Which solvable potential comes closest to the Hulthén potential?

In the continuum in three dimensions, H = −½∇² + V(r) in atomic units, with V(r) = −0.025/(e^(0.025r) − 1). With n radial nodes, bound the levels (n = 0, ℓ = 1), (n = 0, ℓ = 2) and (n = 1, ℓ = 1) by pointwise comparison with solvable potentials. Errors, in brackets, are relative to the binding energy.

Bounds are rounded outwards (lower ones down, upper ones up); bounds on U − W may have an extra margin. Errors and the gap come from the printed numbers.

Let U be V plus the centrifugal term. If U − W ≥ c everywhere, min–max puts each level above c plus W's level, and U − W ≤ c puts it below. Each c is proved in interval arithmetic, for rounded parameters. Only some of the forms tried are listed. On each side the last is the best, leaving aside any that barely improves on a simpler one. Errors are measured from the middle of the node count's interval.

For n = 0, ℓ = 1, U = −0.025/(e^(0.025r) − 1) + 1/r², and a validated node count gives −0.112761 < E < −0.112760.
- The Kratzer form, W = ½[s(s − 1)/r² − b/r], has the level ½[−b²/(2n + 2s)²]. With s = 1.92 and b = 1.85: W = 0.8832/r² − 0.925/r and U − W ≥ 0, tightest at r ≈ 3.1 and ∞. Adding ½[−(1.85/3.84)²] ≈ −0.11605 gives E ≥ −0.1161 (3.0%).
- The Eckart form, W = ½[s(s − 1)α²/sinh²(αr) − bα coth(αr)], has the level ½[−b²/(2n + 2s)² − α²(n + s)²] if b > 2α(n + s)². With α = 0.013, s = 2 and b = 2: W = 0.000169/sinh²(0.013r) − 0.013 coth(0.013r) and U − W ≥ 0.010605, tightest at r = 0. Adding ½[−(2/4)² − 0.026²] ≈ −0.12534 gives E ≥ −0.1148 (1.8%).
- The oscillator form, W = ½[s(s − 1)/r² + b²r²], has the level ½[b(4n + 2s + 1)]. With s = 2 and b = 0.0637: W = 1/r² + 0.002028845r² and U − W ≤ −0.227, tightest at r ≈ 6.3. Adding ½[0.0637·5] ≈ 0.1593 gives E ≤ −0.067 (41%).
- Coulomb, with s = 2 and b = 2: W = 1/r² − 1/r and U − W ≤ 0.012501, tightest at r = 0. Adding ½[−(2/4)²] ≈ −0.125000 gives E ≤ −0.11249 (0.24%).
- From above, the search found no gain from moving s away from 2 in the Coulomb and oscillator forms.
The gap is 2.0%. This is how far the two best curves lie from U:
r | 1.5 | 2.8 | 4.7 | 7.3 | 11
probability inside r | 2% | 15% | 50% | 85% | 98%
Eckart, below | 0.00196 | 0.00196 | 0.00197 | 0.00198 | 0.00200
Coulomb, above | 0.00008 | 0.00015 | 0.00025 | 0.00038 | 0.00057

For n = 0, ℓ = 2, U = −0.025/(e^(0.025r) − 1) + 3/r², and a validated node count gives −0.0436031 < E < −0.0436030.
- Kratzer, with s = 2.72 and b = 1.64: W = 2.3392/r² − 0.82/r and U − W ≥ −0.00015, tightest at r ≈ 7.4 and ∞. Adding ½[−(1.64/5.44)²] ≈ −0.04544 gives E ≥ −0.0456 (4.6%).
- The Pöschl–Teller form, W = ½[α²s(s − 1)/sinh²(αr) − α²b(b + 1) sech²(αr)], has the level ½[−α²(b − s − 2n)²] if b > s + 2n. With α = 0.11, s = 1.97 and b = 3.51: W = 0.011560945/sinh²(0.11r) − 0.095772105 sech²(0.11r) and U − W ≥ −0.03071, tightest at r ≈ 5.3 and 13. Adding ½[−(0.11·1.54)²] ≈ −0.01435 gives E ≥ −0.0451 (3.4%).
- Oscillator, with s = 3 and b = 0.0235: W = 3/r² + 0.000276125r² and U − W ≤ −0.11119, tightest at r ≈ 12. Adding ½[0.0235·7] ≈ 0.08225 gives E ≤ −0.0289 (34%).
- Pöschl–Teller, with α = 0.086, s = 3 and b = 6.07: W = 0.022188/sinh²(0.086r) − 0.1586993002 sech²(0.086r) and U − W ≤ 0.00017, tightest at r ≈ 10 and ∞. Adding ½[−(0.086·3.07)²] ≈ −0.03485 gives E ≤ −0.0346 (21%).
- Coulomb, with s = 3 and b = 1.99: W = 3/r² − 0.995/r and U − W ≤ 0.0114799, tightest at r ≈ 9.8. Adding ½[−(1.99/6)²] ≈ −0.0550014 gives E ≤ −0.043521 (0.19%).

For n = 1, ℓ = 1, U = −0.025/(e^(0.025r) − 1) + 1/r², and a validated node count gives −0.043707 < E < −0.043706.
- Pöschl–Teller, with α = 0.16, s = 1.16 and b = 3.84: W = 0.00237568/sinh²(0.16r) − 0.23789568 sech²(0.16r) and U − W ≥ −0.04515, tightest at r ≈ 2.0 and 12. Adding ½[−(0.16·0.68)²] ≈ −0.00592 gives E ≥ −0.0511 (17%).
- Kratzer, with s = 1.84 and b = 1.79: W = 0.7728/r² − 0.895/r and U − W ≥ 0, tightest at r ≈ 4.4 and ∞. Adding ½[−(1.79/5.68)²] ≈ −0.04966 gives E ≥ −0.0497 (14%).
- Eckart, with α = 0.013, s = 2 and b = 2: W = 0.000169/sinh²(0.013r) − 0.013 coth(0.013r) and U − W ≥ 0.010605, tightest at r = 0. Adding ½[−(2/6)² − 0.039²] ≈ −0.05632 gives E ≥ −0.0458 (4.8%).
- Oscillator, with s = 2 and b = 0.0104: W = 1/r² + 0.00005408r² and U − W ≤ −0.06005, tightest at r ≈ 21. Adding ½[0.0104·9] ≈ 0.04680 gives E ≤ −0.0132 (70%).
- Pöschl–Teller, with α = 0.063, s = 2 and b = 7.2: W = 0.003969/sinh²(0.063r) − 0.11716488 sech²(0.063r) and U − W ≤ 0.00005, tightest at r ≈ 14 and ∞. Adding ½[−(0.063·3.2)²] ≈ −0.02032 gives E ≤ −0.0202 (54%).
- Coulomb, with s = 2 and b = 1.99: W = 1/r² − 0.995/r and U − W ≤ 0.01148, tightest at r ≈ 9.8. Adding ½[−(1.99/6)²] ≈ −0.055001 gives E ≤ −0.04352 (0.43%).

By these comparisons, the step from (n = 1, ℓ = 1) up to (n = 0, ℓ = 2) is between −0.0016 and 0.0023, which leaves their order open.